The three lowest ¹Pᵉ levels of Be²⁺, with all forces screened at κ = 0.1

Two electrons move in continuous space around a fixed nucleus of charge 4. In atomic units,
H = p₁²/2 + p₂²/2 − 4exp(−0.1r₁)/r₁ − 4exp(−0.1r₂)/r₂ + exp(−0.1r₁₂)/r₁₂.
The ¹Pᵉ sector has L = 1, even parity and symmetry in the positions of 1 and 2. It has no s orbitals, so its continuum starts at E∞, the screened 2p energy of Be³⁺. Enclose its lowest levels E₁ ≤ E₂ ≤ E₃, relative to the binding energies Bₖ = E∞ − Eₖ, taking the bound on E₄ from a homotopy.

Bounds and the final ranges are rounded outwards (lower ends down, upper ends up), but Ritz values along the path to the nearest. Gaps, shortfalls and margins come from the printed numbers, unless stated otherwise.

The start. Dropping exp(−0.1r₁₂)/r₁₂ leaves H(0), two electrons in −4exp(−0.1r)/r. Counting nodes in interval arithmetic gives −1.6238794172 ≤ E∞ ≤ −1.6238794171. Every other orbital with l ≥ 1 lies above −0.55, and twice that exceeds E∞, so below E∞ one electron stays in 2p. Screening raises a level by between 0 and 0.4:
orbital | Coulomb | screened ≥ | Coulomb + 0.4
3p | −0.88889 | −0.54527 | −0.48889
4p | −0.50000 | −0.19672 | −0.10000
5p | −0.32000 | −0.06186 | 0.08000
6p | −0.22222 | −0.01143 | 0.17778
There is no 7p level below −0.0007.
Adding E∞, the lowest ¹Pᵉ levels of H(0) are at least −2.16915 (2p3p), −1.82060 (2p4p), −1.68574 (2p5p), −1.63531 (2p6p) and −1.62458 (all the rest).

The homotopy. H(t) = H(0) + t exp(−0.1r₁₂)/r₁₂ increases with t, so a lower bound on a level holds for all later t. Each step picks a t at which level j is still under the known bound ρ on level j + 1, and bounds level j by Temple's inequality, Eⱼ ≥ ⟨H⟩ − σ²/(ρ − ⟨H⟩), for a function of 81 terms with variance σ². It starts from H(0)'s level 5, and rounds each bound down:
t | known | ⟨H(t)⟩ | σ² | new
0.85 | E₅ ≥ −1.62458 | −1.624919 | 1.01e-7 | E₄ ≥ −1.62522
So the index falls from 5 to 4, and that level's Ritz value at t = 1 is −1.62418.

The lowest Ritz values along the path, in the homotopy's space of 81 terms:
t | E₁ | E₂ | E₃ | E₄
0 | −2.16914 | −1.82059 | −1.68573 | −1.63531
0.25 | −2.11211 | −1.79266 | −1.67327 | −1.63115
0.5 | −2.05742 | −1.76670 | −1.66219 | −1.62792
0.75 | −2.00511 | −1.74273 | −1.65250 | −1.62560
1 | −1.95524 | −1.72078 | −1.64420 | −1.62418

Temple and Lehmann. Take the bound on E₄ as ρ = −1.62522. No level lies between E₃ and ρ, so (H − E₃)(H + 1.62522) ≥ 0. Any ψ with ⟨H⟩ < −1.62522 and variance σ² then gives E₃ ≥ ⟨H⟩ − σ²/(−1.62522 − ⟨H⟩). Temple's bound uses the third Rayleigh–Ritz function, and Lehmann's the function that maximizes the right-hand side, among
ψ = AP(Ω) exp(−2r₁ − 0.6r₂) + AP(Ω − 2) exp(−3r₁ − 3r₂) + (1 ↔ 2),
where wⱼ = xⱼ + iyⱼ, A = w₁z₂ − z₁w₂, and each P(n) is any polynomial of degree n in r₁, r₂, r₁₂ (absent for n < 0). The table gives the Ritz upper bound, that function's variance, the two lower bounds, and the gap from Lehmann to Ritz.
Ω | terms | Ritz | σ² | Temple | Lehmann | gap/B₃ | seconds
1 | 4 | −0.305 | 0.721 | – | – | – | 0.08
2 | 10 | −1.551 | 0.119 | – | – | – | 0.1
3 | 21 | −1.638 | 0.00139 | −1.75 | −1.666 | 1.4 | 0.4
4 | 38 | −1.6423 | 0.00196 | −1.76 | −1.6508 | 0.42 | 0.7
5 | 63 | −1.64383 | 4.18e-4 | −1.667 | −1.64473 | 0.044 | 2
6 | 97 | −1.64411 | 1.50e-4 | −1.6521 | −1.64433 | 0.011 | 3
7 | 142 | −1.644187 | 3.75e-5 | −1.6462 | −1.644227 | 0.0020 | 6
8 | 199 | −1.6442010 | 9.34e-6 | −1.64470 | −1.6442091 | 4.0e-4 | 10
Up to Ω = 2 the Ritz value exceeds −1.62522, so no lower bound is given. At Ω = 3, by the unrounded values, Lehmann gives up about 4.2e-4 in ⟨H⟩ to cut σ² from 0.00139 to 3.49e-4. Interval arithmetic certifies −1.6442091 ≤ E₃ ≤ −1.6442010, and the upper bound gives the scale B₃ ≈ 0.02032.

A certificate of 10 terms:
ψ = (r₂ + 0.171r₁₂ − 0.287r₂² − 0.0306r₂r₁₂ − 0.0124r₁₂² − 0.000791r₁r₂r₁₂ + 0.00191r₂r₁₂² + 0.00233r₂⁴ + 0.000105r₁r₂r₁₂²) A exp(−2r₁ − 0.6r₂) + (−2.56r₂²) A exp(−3r₁ − 3r₂) + (1 ↔ 2)
has ⟨H⟩ ≈ −1.6410 and σ² ≈ 2.58e-4. Subtracting 2.58e-4/0.01578 gives E₃ ≥ −1.658, which is 0.68 B₃ short of the upper bound. Refitting without each term in turn, with unrounded coefficients, multiplies the shortfall by 5.4, 2.1, 5.6, 1.2, 1.2, 1.1, 1.4, 6.1, 1.1, 3.3.

What mattered for E₃. With the space at Ω = 6 restricted in one way at a time, the unrounded bounds lie this far from the unrounded Ritz value at Ω = 8, in units of B₃:
restriction | terms | Ritz above | Lehmann below
full space | 97 | 0.0040 | 0.0060
without exp(−3r₁ − 3r₂) | 84 | 0.0061 | 0.015
no r₁₂ in P | 34 | 0.0083 | 0.46
even powers of r₁₂ in P | 58 | 0.0045 | 0.13
P linear in r₁₂ | 59 | 0.0041 | 0.015
P quadratic in r₁₂ | 76 | 0.0040 | 0.0063

Level 2. The lower bound on E₃, rounded down, now serves as ρ = −1.6443, with
ψ = AP(Ω) exp(−2r₁ − 0.75r₂) + AP(Ω − 2) exp(−3r₁ − 3r₂) + (1 ↔ 2).
Ω | terms | Ritz | σ² | Temple | Lehmann | gap/B₂ | seconds
1 | 4 | −1.64734 | 0.113 | −39 | −1.96 | 3.2 | 0.1
2 | 10 | −1.72017 | 2.27e-4 | −1.7232 | −1.7229 | 0.028 | 0.2
3 | 21 | −1.72059 | 3.75e-4 | −1.7256 | −1.72141 | 0.0085 | 0.5
4 | 38 | −1.720774 | 9.22e-6 | −1.72090 | −1.720799 | 2.6e-4 | 0.9
5 | 63 | −1.7207775 | 1.31e-6 | −1.720795 | −1.7207830 | 5.7e-5 | 2
6 | 97 | −1.72077789 | 2.21e-7 | −1.7207808 | −1.72077882 | 9.6e-6 | 3
7 | 142 | −1.72077791 | 1.73e-8 | −1.72077814 | −1.72077802 | 1.1e-6 | 5
So −1.72077802 ≤ E₂ ≤ −1.72077791, and the upper bound gives the scale B₂ ≈ 0.09690.

A certificate of 9 terms:
ψ = (1 − 1.26r₂ − 0.0689r₁₂ + 0.323r₂² − 0.00581r₁r₁₂ + 0.00712r₁₂² − 0.0252r₂³ + 0.00125r₁r₂r₁₂ + 0.00157r₂⁴) A exp(−2r₁ − 0.75r₂) + (1 ↔ 2)
has ⟨H⟩ ≈ −1.72061 and σ² ≈ 1.50e-4. Subtracting 1.50e-4/0.07631 gives E₂ ≥ −1.7226, which is 0.019 B₂ short of the upper bound. Refitted without each term in turn, the shortfall grows by factors of 4.3, 6.2, 4.6, 3.5, 1.3, 3.2, 1.5, 1.4, 1.5.

Where the slack in E₂ is. By quadrature, each range of the larger distance holds these shares of the Ritz function's probability and variance:
max(r₁, r₂) | probability at Ω = 6 | σ² at Ω = 2 | σ² at Ω = 6
below 0.5 | < 0.1% | 0.1% | 16.5%
0.5 to 2 | 1.5% | 17.1% | 37.6%
2 to 8 | 51.2% | 53.2% | 39.3%
8 to 20 | 47.3% | 29.6% | 6.2%
above 20 | < 0.1% | < 0.1% | 0.4%

Level 1. The lower bound on E₂, rounded down, now serves as ρ = −1.721, with
ψ = AP(Ω) exp(−2r₁ − 1.3r₂) + AP(Ω − 2) exp(−3r₁ − 3r₂) + (1 ↔ 2).
Ω | terms | Ritz | σ² | Temple | Lehmann | gap/B₁ | seconds
0 | 1 | −1.7732 | 0.340 | −8.3 | −8.3 | 20 | 0.07
1 | 4 | −1.9457 | 0.0164 | −2.019 | −1.973 | 0.082 | 0.09
2 | 10 | −1.95465 | 0.00144 | −1.9609 | −1.9560 | 0.0041 | 0.1
3 | 21 | −1.955212 | 1.074e-4 | −1.95568 | −1.955255 | 1.3e-4 | 0.3
4 | 38 | −1.9552356 | 3.44e-6 | −1.955251 | −1.9552372 | 4.8e-6 | 0.7
6 | 97 | −1.955236252 | 9.66e-9 | −1.955236294 | −1.955236276 | 7.2e-8 | 3
So −1.955236276 ≤ E₁ ≤ −1.955236252, and the upper bound gives the scale B₁ ≈ 0.3314.

A certificate of 8 terms:
ψ = (1 + 0.6r₁ + 0.44r₂² − 0.27r₁r₂ + 0.14r₂r₁₂ + 0.19r₁r₁₂ − 0.0088r₂r₁₂² + 0.007r₂⁴) A exp(−2r₁ − 1.3r₂) + (1 ↔ 2)
has ⟨H⟩ ≈ −1.955008 and σ² ≈ 1.27e-4. Subtracting 1.27e-4/0.234008 gives E₁ ≥ −1.95556, which is 9.8e-4 B₁ short of the upper bound. Refitted without each term in turn, the shortfall grows by factors of 4.1, 2.9, 25, 4.6, 12, 4.9, 2.3, 3.6.

Uncertified moments of three trial functions for E₁, where a cusp is the mean logarithmic slope of ψ/A at contact:
function | Ritz, Ω = 2 | Lehmann, Ω = 2 | Ritz, Ω = 6
⟨r₁⟩ = ⟨r₂⟩ | 2.483 | 2.413 | 2.512
⟨r₁₂⟩ | 4.000 | 3.872 | 4.053
⟨1/r₁₂⟩ | 0.2791 | 0.2878 | 0.2770
cusp in r₁ (Kato's value: −2) | −1.986 | −1.997 | −2.000

What the starting level buys:
start at t = 0 | steps in t | E₄ ≥ | margin over E₃'s upper bound, in B₃
E₄ ≥ −1.63531 | none | −1.63531 | 0.44
E₅ ≥ −1.62458 | 0.85 | −1.62522 | 0.93

What follows. One unit of energy is about 27.211 eV, and the approximate values come from the lower ends. The last 2 columns show how far each lower bound falls short of the best upper one, divided by that level's scale.
k | Bₖ | ≈ Bₖ in eV | H(0) | Lehmann
1 | 0.331356834 to 0.331356859 | 9.02 | 0.65 | 7.2e-8
2 | 0.09689849 to 0.09689861 | 2.64 | 1.0 | 1.1e-6
3 | 0.0203215 to 0.0203297 | 0.553 | 2.0 | 4.0e-4
The fourth ¹Pᵉ level is bound by at most 0.0014.